Testing six moments of three qubits

X, Y, Z are Pauli matrices. Does any state have these means?
  (a) ⟨Z₃⟩ = −0.6, ⟨X₂X₃⟩ = 0.5, ⟨Z₁X₂⟩ = −0.2, ⟨Y₁Y₂Z₃⟩ = 0.3, ⟨Y₁Z₂Y₃⟩ = −0.3, ⟨Z₁X₂Z₃⟩ = −0.5
  (b) ⟨Z₃⟩ = 0.2, ⟨X₂X₃⟩ = 0.2, ⟨Z₁X₂⟩ = 0.5, ⟨Y₁Y₂Z₃⟩ = −0.5, ⟨Y₁Z₂Y₃⟩ = −0.5, ⟨Z₁X₂Z₃⟩ = −0.8
  (c) ⟨Z₃⟩ = −0.8, ⟨X₂X₃⟩ = 0.1, ⟨Z₁X₂⟩ = −0.1, ⟨Y₁Y₂Z₃⟩ = −0.1, ⟨Y₁Z₂Y₃⟩ = −0.5, ⟨Z₁X₂Z₃⟩ = −0.3
  (d) ⟨Z₃⟩ = 0.2, ⟨X₂X₃⟩ = −0.1, ⟨Z₁X₂⟩ = 0.3, ⟨Y₁Y₂Z₃⟩ = 0.6, ⟨Y₁Z₂Y₃⟩ = 0.5, ⟨Z₁X₂Z₃⟩ = −0.7

(a) For A = x₁·Y₁Y₂ + x₂·Z₁X₃ + x₃·X₂X₃ + x₄·Z₃ + x₅·iX₂Y₃ with real x, every state has ⟨A†A⟩ = xᵀMx ≥ 0. Here Mᵢⱼ is the real part of ⟨Oᵢ†Oⱼ⟩, for the operators O in A:
  M₁₁ = 1; M₁₂ = 0; M₁₃ = 0; M₁₄ = ⟨Y₁Y₂Z₃⟩; M₁₅ = ⟨Y₁Z₂Y₃⟩
  M₂₂ = 1; M₂₃ = ⟨Z₁X₂⟩; M₂₄ = 0; M₂₅ = −⟨Z₁X₂Z₃⟩
  M₃₃ = 1; M₃₄ = 0; M₃₅ = −⟨Z₃⟩
  M₄₄ = 1; M₄₅ = ⟨X₂X₃⟩
  M₅₅ = 1
With the given numbers, M = [[1, 0, 0, 0.3, −0.3], [0, 1, −0.2, 0, 0.5], [0, −0.2, 1, 0, 0.6], [0.3, 0, 0, 1, 0.5], [−0.3, 0.5, 0.6, 0.5, 1]]. No principal 2 × 2 minor is negative. Completing squares,
  10xᵀMx = (2/5)(−x₂ + 5x₃ + 3x₅)² + (1/240)(48x₂ + 31x₅)² + (1/10)(10x₁ + 3x₄ − 3x₅)² + (1/910)(91x₄ + 59x₅)² − (10175/4368)x₅².

The squared forms are independent, so a negative coefficient makes xᵀMx negative for some x, and no state has these means. For example, A = Y₁Y₂ − Z₁X₃ − X₂X₃ − Z₃ + 2iX₂Y₃ demands 8 − 2⟨Y₁Y₂Z₃⟩ + 4⟨Y₁Z₂Y₃⟩ + 2⟨Z₁X₂⟩ + 4⟨Z₁X₂Z₃⟩ + 4⟨Z₃⟩ − 4⟨X₂X₃⟩ ≥ 0, but 8 − 2·0.3 + 4·(−0.3) + 2·(−0.2) + 4·(−0.5) + 4·(−0.6) − 4·0.5 = −0.6.

(b) With the given numbers, M = [[1, 0, 0, −0.5, −0.5], [0, 1, 0.5, 0, 0.8], [0, 0.5, 1, 0, −0.2], [−0.5, 0, 0, 1, 0.2], [−0.5, 0.8, −0.2, 0.2, 1]]. Completing squares,
  10xᵀMx = (5/2)(2x₁ − x₄ − x₅)² + (1/30)(15x₄ − x₅)² + (1/10)(10x₂ + 5x₃ + 8x₅)² + (3/10)(5x₃ − 4x₅)² − (56/15)x₅².

No state has these means: A = Y₁Y₂ − 2Z₁X₃ + X₂X₃ + 2iX₂Y₃ demands 10 + 4⟨Y₁Z₂Y₃⟩ − 4⟨Z₁X₂⟩ + 8⟨Z₁X₂Z₃⟩ − 4⟨Z₃⟩ ≥ 0, but 10 + 4·(−0.5) − 4·0.5 + 8·(−0.8) − 4·0.2 = −1.2.

(c) With the given numbers, M = [[1, 0, 0, −0.1, −0.5], [0, 1, −0.1, 0, 0.3], [0, −0.1, 1, 0, 0.8], [−0.1, 0, 0, 1, 0.1], [−0.5, 0.3, 0.8, 0.1, 1]]. Completing squares,
  10xᵀMx = (1/10)(10x₁ − x₄ − 5x₅)² + (1/990)(99x₄ + 5x₅)² + (1/10)(10x₂ − x₃ + 3x₅)² + (1/990)(99x₃ + 83x₅)² − (38/99)x₅².

No state has these means: A = 2Y₁Y₂ − Z₁X₃ − 3X₂X₃ + 4iX₂Y₃ demands 30 + 16⟨Y₁Z₂Y₃⟩ + 6⟨Z₁X₂⟩ + 8⟨Z₁X₂Z₃⟩ + 24⟨Z₃⟩ ≥ 0, but 30 + 16·(−0.5) + 6·(−0.1) + 8·(−0.3) + 24·(−0.8) = −0.2.

(d) With the given numbers, M = [[1, 0, 0, 0.6, 0.5], [0, 1, 0.3, 0, 0.7], [0, 0.3, 1, 0, −0.2], [0.6, 0, 0, 1, −0.1], [0.5, 0.7, −0.2, −0.1, 1]]. Completing squares,
  10xᵀMx = (1/10)(10x₁ + 6x₄ + 5x₅)² + (1/10)(8x₄ − 5x₅)² + (1/5)(7x₂ − 2x₃ + 5x₅)² + (1/5)(x₂ + 29x₃)² − 159x₃².

No state has these means: A = 2Y₁Y₂ + 2Z₁X₃ − X₂X₃ − Z₃ − 2iX₂Y₃ demands 14 − 4⟨Y₁Y₂Z₃⟩ − 8⟨Y₁Z₂Y₃⟩ − 4⟨Z₁X₂⟩ + 8⟨Z₁X₂Z₃⟩ − 4⟨Z₃⟩ + 4⟨X₂X₃⟩ ≥ 0, but 14 − 4·0.6 − 8·0.5 − 4·0.3 + 8·(−0.7) − 4·0.2 + 4·(−0.1) = −0.4.